Lower bounds from spin-reflection positivity for a six-site cluster with eight bonds in the Hubbard model

The six sites have one orbital each, and the eight bonds are 1–2–3–4–5–6, 1–6, 2–5 and 3–6. The Hamiltonian is H = −Σ tᵢⱼhᵢⱼ + U Σ nᵢ↑nᵢ↓, where hᵢⱼ = Σσ (c†ᵢσ cⱼσ + h.c.) hops along a bond. The hopping tᵢⱼ is 0.3 on 1–2, 1–6, 3–4 and 4–5, and 1 on the other bonds, with U = 2.

E(M) is the lowest energy of this finite lattice model with six electrons and Sᶻ = M, that is, with total spin at least M. We certify these energies and the spin gap.

Bounds are rounded outwards (lower ones down, upper ones up), unless marked ≈. Differences and percentages come from the printed numbers, and errors marked < are rounded up.

Sites 1, 3 and 5 form one sublattice, against three in the other, and we start from half the difference, M = 0. Exchange particles and holes for the down spins, with a sign on one sublattice. A state becomes a 20×20 matrix W, indexed by the occupations a of three up electrons and b of three down holes. H acts as L(W) = TW + WT + D∘W, where T is the spinless hopping, ∘ multiplies entries, and D(a, b) = 6 − 2a·b. The cross term is minus a Gram matrix.

Replacing a Hermitian W by |W| can't raise that term and changes no other, so some lowest state has W₀ ⪰ 0 (Lieb). If W ≻ 0 and L(W) ⪰ eW, then E(0) tr(W₀W) = tr(W₀L(W)) ≥ e tr(W₀W). This matrix form of Barta's bound needs only 20×20 factorizations for 400 amplitudes. The one-electron levels are ±2.086, ±0.086 and 0 (twice). W = 1 has L(W) = 2T, so the lowest three give e ≈ 2×(−2.172) = −4.344. The best determinant found gives −2.81637 and a converged Lanczos vector −2.96167. Errors below are measured from the latter, as shares of the correlation energy between the two, 0.14530.

The matrix exp(−βT) is a projected spin-density-wave state, and multiplying its entries by exp(−gD), a Gutzwiller factor, keeps it positive. With tr W² = 1 and δ = 10⁻⁷ added to the diagonal, the largest e and the Rayleigh quotient bracket E(0) (a dash is below −100):

β | g = 0 | g = 0.05 | g = 0.1 | g = 0.2 | g = 0.3
0.3 | [−3.48, −2.25] | [−3.54, −2.12] | [−3.59, −1.99] | [−3.70, −1.7] | [−3.80, −1.4]
0.5 | [−3.33, −2.75] | [−3.28, −2.68] | [−3.33, −2.58] | [−3.46, −2.34] | [−3.58, −2.07]
0.7 | [−8.0, −2.873] | [−3.71, −2.866] | [−3.21, −2.82] | [−3.30, −2.66] | [−3.45, −2.42]
1.5 | [–, −2.72] | [−15, −2.83] | [−5.5, −2.900] | [−3.046, −2.917] | [−3.24, −2.79]
3 | [–, −2.61] | [−18, −2.75] | [−8.8, −2.84] | [−4.1, −2.915] | [−3.34, −2.83]
10 | [–, −2.24] | [−21, −2.44] | [−10.3, −2.59] | [−4.7, −2.74] | [−4.3, −2.71]

The best lower bound here, at β = 1.5 and g = 0.2, errs by 58%, and the best upper bound, at the same point, by 31%. Lanczos vectors grown from W = 1 needn't be positive, so δ is tuned for their lower bounds.

steps | least eigenvalue of W | δ | E(0) ≥ | error | E(0) ≤ | error
4 | 0.02 | 0.03 | −3.11 | 102% | −2.927 | 24%
8 | 0.01 | 0.03 | −3.14 | 123% | −2.9542 | 5.1%
12 | 0.01 | 3×10⁻⁴ | −2.979 | 12% | −2.96139 | 0.19%
16 | 0.01 | 3×10⁻⁴ | −2.9652 | 2.4% | −2.96167 | <0.007%

After 21 Lanczos steps, W's eigenvalues begin 0.554, 0.554, 0.394, 0.394 and 0.141. With δ = 10⁻⁷ it proves −2.96168 ≤ E(0) ≤ −2.96167, in <0.01 s. Other sectors go the same way.

M | size of W | free electrons | E(M) ≥ | E(M) ≤ | E(M) − E(M − 1)
0 | 20 | −4.344 | −2.9617 | −2.9616 | –
1 | 15 | −4.344 | −2.9442 | −2.9441 | [0.0174, 0.0176]
2 | 6 | −4.172 | −2.8130 | −2.8129 | [0.1311, 0.1313]
3 | 1 | 0.000 | 0.0000 | 0.0000 | [2.8129, 2.8130]

So the ground state is a singlet, and the lowest state of higher spin is 0.0174 to 0.0176 above it, against 0.000 for free electrons.